A one-dimensional cluster A₂BC with contact forces

The real line holds two bosons A of mass 2, one particle B of mass 2 and one particle C of mass 1. H = Σpᵢ²/2mᵢ + Σgᵢⱼδ(xᵢ − xⱼ) over six pairs (ħ = 1), where g(AA) = 1, g(AB) = −1, g(AC) = −1 and g(BC) = −2. Is A₂BC stable, and where is the bottom E of its spectrum?

Decimal bounds, including those on the margin of stability, are rounded outwards (lower ones down, upper ones up). Percentages come from the printed bounds.

A pair of reduced mass μ has the cusp exp(−κ|x|), with κ = −μg: κ(AA) = −1 × 1 = −1, κ(AB) = 1 × 1 = 1, κ(AC) = 1 × 2/3 = 2/3 and κ(BC) = 2 × 2/3 = 4/3. So AB is bound at −½ × 1 × 1 = −1/2, AC is bound at −½ × 2/3 × 1 = −1/3 and BC is bound at −½ × 4/3 × 2 = −4/3.

Hall–Post: the internal kinetic energy is the sum of the pairs' relative ones with weights (mᵢ + mⱼ)/7, and each weight divides that pair's energy. Dropping the AA repulsion leaves E ≥ −2 × (1/2)/(4/7) − 2 × (1/3)/(3/7) − (4/3)/(3/7) = −77/12 ≥ −6.4167.

Barta: E is at least the least Hψ/ψ of any positive ψ. The product ψ of the six cusps cancels every δ, and decays in each gap at the rate a = Σκ of the pairs spanning it. With vᵢ = −∂ᵢ ln ψ/mᵢ, the six orderings up to reflection have
ordering | a | v | Hψ/ψ = −Σ½mv² | probability
AABC | 2/3, 10/3, 8/3 | −1/3, −4/3, 1/3, 8/3 | −1/9 − 16/9 − 1/9 − 32/9 = −50/9 | 5/59
AACB | 2/3, 10/3, 10/3 | −1/3, −4/3, 0, 5/3 | −1/9 − 16/9 − 25/9 = −14/3 | 4/59
ABAC | 2/3, 2, 8/3 | −1/3, −2/3, −1/3, 8/3 | −1/9 − 4/9 − 1/9 − 32/9 = −38/9 | 25/177
ABCA | 2/3, 2, 2/3 | −1/3, −2/3, 4/3, 1/3 | −1/9 − 4/9 − 8/9 − 1/9 = −14/9 | 100/177
ACAB | 2/3, 2, 10/3 | −1/3, −4/3, −2/3, 5/3 | −1/9 − 8/9 − 4/9 − 25/9 = −38/9 | 20/177
BAAC | 10/3, 2, 8/3 | −5/3, 2/3, −1/3, 8/3 | −25/9 − 4/9 − 1/9 − 32/9 = −62/9 | 5/177
The least value, in BAAC, proves E ≥ −62/9 ≥ −6.8889. The probabilities go as 1/Πa, and averaging gives E ≤ −1558/531 ≤ −2.9340.

The v need not be a gradient. Squaring ∂ᵢ + mᵢvᵢ proves E ≥ −max Σ½mv² whenever the separation speeds of two neighbours, before and after their exchange, add up to at least −2g: −2 for AA, 2 for AB, 2 for AC and 4 for BC. The optimum rounds to this, with v reversed and negated in mirror images.
ordering | v | Σ½mv²
AABC | −0.12, −1.12, 0.11, 2.25 | 3.81215
AACB | −0.18, −1.18, −0.33, 1.53 | 3.82015
ABAC | −0.79, −0.58, 0.19, 2.38 | 3.8288
ABCA | −1.1, −0.69, 1.31, 1.12 | 3.79855
ACAB | −0.86, −1.21, −0.06, 1.53 | 3.81615
BAAC | −1.19, 0.6, −0.4, 1.95 | 3.83735
In AABC, for instance, AA has 2 × (−1) = −2, AB has 1.23 + 0.77 = 2 with ABAC and BC has 2.14 + 1.86 = 4 with AACB. Hence E ≥ −3.83735.

For an upper bound, let the rate in a gap depend freely on the two groups that it separates: a = 1.4 for A–ABC, 3.2 for B–A₂C, 2.4 for C–A₂B, 3.2 for A₂–BC and 2.6 for AB–AC.
ordering | probability | v | Σ½mv² | contacts Σga
AABC | 0.1526 | −0.7, −0.9, 0.4, 2.4 | 4.340 | 1.4 − 3.2 − 4.8 = −6.6
AACB | 0.1145 | −0.7, −0.9, 0, 1.6 | 3.860 | 1.4 − 3.2 − 6.4 = −8.2
ABAC | 0.1878 | −0.7, −0.6, 0.1, 2.4 | 3.740 | −1.4 − 2.6 − 2.4 = −6.4
ABCA | 0.3220 | −0.7, −0.6, 1.2, 0.7 | 2.060 | −1.4 − 5.2 − 1.4 = −8
ACAB | 0.1409 | −0.7, −1.2, −0.3, 1.6 | 3.860 | −1.4 − 2.6 − 3.2 = −7.2
BAAC | 0.0822 | −1.6, 0.3, 0.1, 2.4 | 5.540 | −3.2 + 2.6 − 2.4 = −3
The unrounded entries give E ≤ −3.5159, and sums of 3, 8 and 24 such functions, with identical particles told apart and then symmetrized, give −3.5390, −3.6014 and −3.6095 (1.6 s).

Against E ≤ −3.6095, relative gaps are 78% for Hall–Post, 91% for Barta and 5.8% for the unrounded v, whose bound is −3.8175 (20 ms). Dropping the AA repulsion lowers that to −4.389. Uncertified, the optimum's multipliers (and the trial state) give probability 0.194 (0.270) to ABCA, 0.185 (0.192) to ABAC and 0.205 (0.168) to AABC, the trial state's three likeliest orderings, while ⟨δ⟩ is 0.25 (0.52) for AA, 1.23 (1.22) for AB, 1.09 (1.05) for AC and 1.62 (1.60) for BC.

The same bound on the fragments gives thresholds of at least −2.7815 for A + ABC, −4/3 for A₂ + BC, at least −0.8889 for C + A₂B, −5/6 for AB + AC and at least −0.6724 for B + A₂C. So A₂BC is stable, by at least 0.8280, or about 23% of |E|.